Closed-form bounds for a C₂₁H₁₅ radical with four hexagons in the Hubbard model

The molecule is C₂₁H₁₅, with the SMILES [CH](c1ccccc1)c1cccc2ccc3ccccc3c12. Its 21 carbons, numbered in that order, have one π orbital each, and the 24 bonds are 1–2–…–7, 8–9–…–21, 1–8, 2–7, 8–21, 12–21 and 15–20. The Hamiltonian is H = −t Σ hᵢⱼ + U Σ nᵢ↑nᵢ↓, where hᵢⱼ = Σσ (c†ᵢσ cⱼσ + h.c.) hops along a bond. Here t = 1 and U = 4, so energies are in units of t.

We bracket E₀, the lowest energy of this finite lattice model with 21 π electrons, from the bond graph and its spectrum. Working figures are rounded, while bounds come from interval arithmetic.

Bounds are rounded outwards (lower ones down, upper ones up), and working figures to the nearest. Gaps and percentages come from the printed bounds, and a percentage after “at least” is rounded down.

The graph is bipartite, with the 11 atoms 1, 3, 5, 7, 9, 11, 13, 15, 17, 19 and 21 on one sublattice and 10 on the other, so by Lieb's theorem the ground state has spin 1/2. Its adjacency matrix A has one zero eigenvalue, and the others are ±x, where y = x² solves y¹⁰ − 24y⁹ + 243y⁸ − … + 279 = 0. So x = 2.4785, 2.1536, 1.9620, 1.6102, 1.3666, 1.2724, 1.1055, 1, 0.8211 and 0.6275. Dropping the repulsion gives E₀ ≥ −2Σx ≥ −28.795.

Langer and Mattis's bound splits H − 21 by spin, into two copies of Tσ + Σsᵢ(nᵢσ − ½), where Tσ is one spin's hopping and sᵢ = 2nᵢ,−σ − 1 = ±1 is conserved. With s the diagonal matrix of those signs, each is at least −½tr√(A² + 1 − (As + sA)). Changing sign on one sublattice reverses only the last term, so by concavity it can be dropped:
E₀ ≥ 21 − tr√(A² + 1) ≈ 21 − 2(2.6726 + 2.3744 + 2.2021 + 1.8955 + 1.6934 + 1.6183 + 1.4907 + 1.4142 + 1.2939 + 1.1806) − 1 = −15.6714, and the certified bound is E₀ ≥ −15.672.

Counting closed walks avoids the eigenvalues. From tr A² = 48, Jensen's inequality gives E₀ ≥ 21 − 21√(16/7 + 1) ≥ −17.066. The graph has 24 bonds, 33 two-bond paths, 46 three-bond paths, six three-armed stars and four 6-cycles, so tr A⁴ = 2×24 + 4×33 = 180 and tr A⁶ = 2×24 + 12×33 + 6×46 + 12×6 + 12×4 = 840. The Gauss rule with these moments of y = x² has nodes at the roots of 41y² − 250y + 220, 1.0666 and 5.0310, with weights 14.5420 and 6.4580. It can only overestimate √(y + 1), whose fourth derivative is negative, so E₀ ≥ −15.765, which recovers 93% of the 1.394 that Jensen lost.

For upper bounds, let the two spins fill the negative levels of −A with opposite staggered potentials ±Δ. At Δ = 1.5, with ω = √(x² + Δ²), each eigenvalue ±x contributes −x²/ω to the hopping energy and Δ/ω to the total staggered moment.

x | eigenvalues | ω | x²/ω | Δ/ω
2.4785 | 2 | 2.8971 | 2.1204 | 0.5178
2.1536 | 2 | 2.6245 | 1.7672 | 0.5715
1.9620 | 2 | 2.4697 | 1.5587 | 0.6074
1.6102 | 2 | 2.2006 | 1.1782 | 0.6816
1.3666 | 2 | 2.0292 | 0.9204 | 0.7392
1.2724 | 2 | 1.9670 | 0.8231 | 0.7626
1.1055 | 2 | 1.8634 | 0.6559 | 0.8050
1.0000 | 2 | 1.8028 | 0.5547 | 0.8320
0.8211 | 2 | 1.7100 | 0.3943 | 0.8772
0.6275 | 2 | 1.6260 | 0.2422 | 0.9225
0.0000 | 1 | 1.5000 | 0.0000 | 1.0000

The hopping energy is −20.4302, and the moment per atom is m = 0.74446. Each atom's double occupancy is (1 − mᵢ²)/4, and uneven moments only lower the total, so this spin-density wave's repulsion is at most 21(1 − m²) ≈ 9.3614, and E₀ ≤ −11.068. A self-consistent unrestricted determinant reaches −11.096, with |n↑ − n↓| = 0.78 (1), 0.77 (3, 7, 9, 11, 13, 14, 16), 0.76 (4, 5, 6, 10, 17, 18, 19), 0.68 (8, 21) and 0.67 (2, 12, 15, 20) on the atoms in brackets.

A product of singlets puts the six-electron ground state on the hexagons {2, 3, 4, 5, 6, 7}, {8, 9, 10, 11, 12, 21} and {15, 16, 17, 18, 19, 20} (at most −3.6687 each) and the two-electron one on 13–14 (2 − √8 = −0.8284), and leaves one electron on atom 1. The other five bonds average to zero, so E₀ ≤ −11.834.

With the product of singlets, −15.672 ≤ E₀ ≤ −11.834, a gap of 32% of that state's binding energy from separate atoms. A matrix-product state of bond dimension 200 reaches −13.524, so at least 44% of that gap is on the upper side. Redoing the closed-form constructions at other U gives:

U | E₀ ≥ | ≤ spin-density wave | ≤ product of singlets | gap to the best of these
0.5 | −26.424 | −26.175 | −23.591 | 0.95%
1 | −24.302 | −23.563 | −21.364 | 3.1%
2 | −20.735 | −18.400 | −17.464 | 13%
8 | −10.131 | −5.868 | −6.616 | 53%
16 | −5.692 | −2.982 | −3.427 | 66%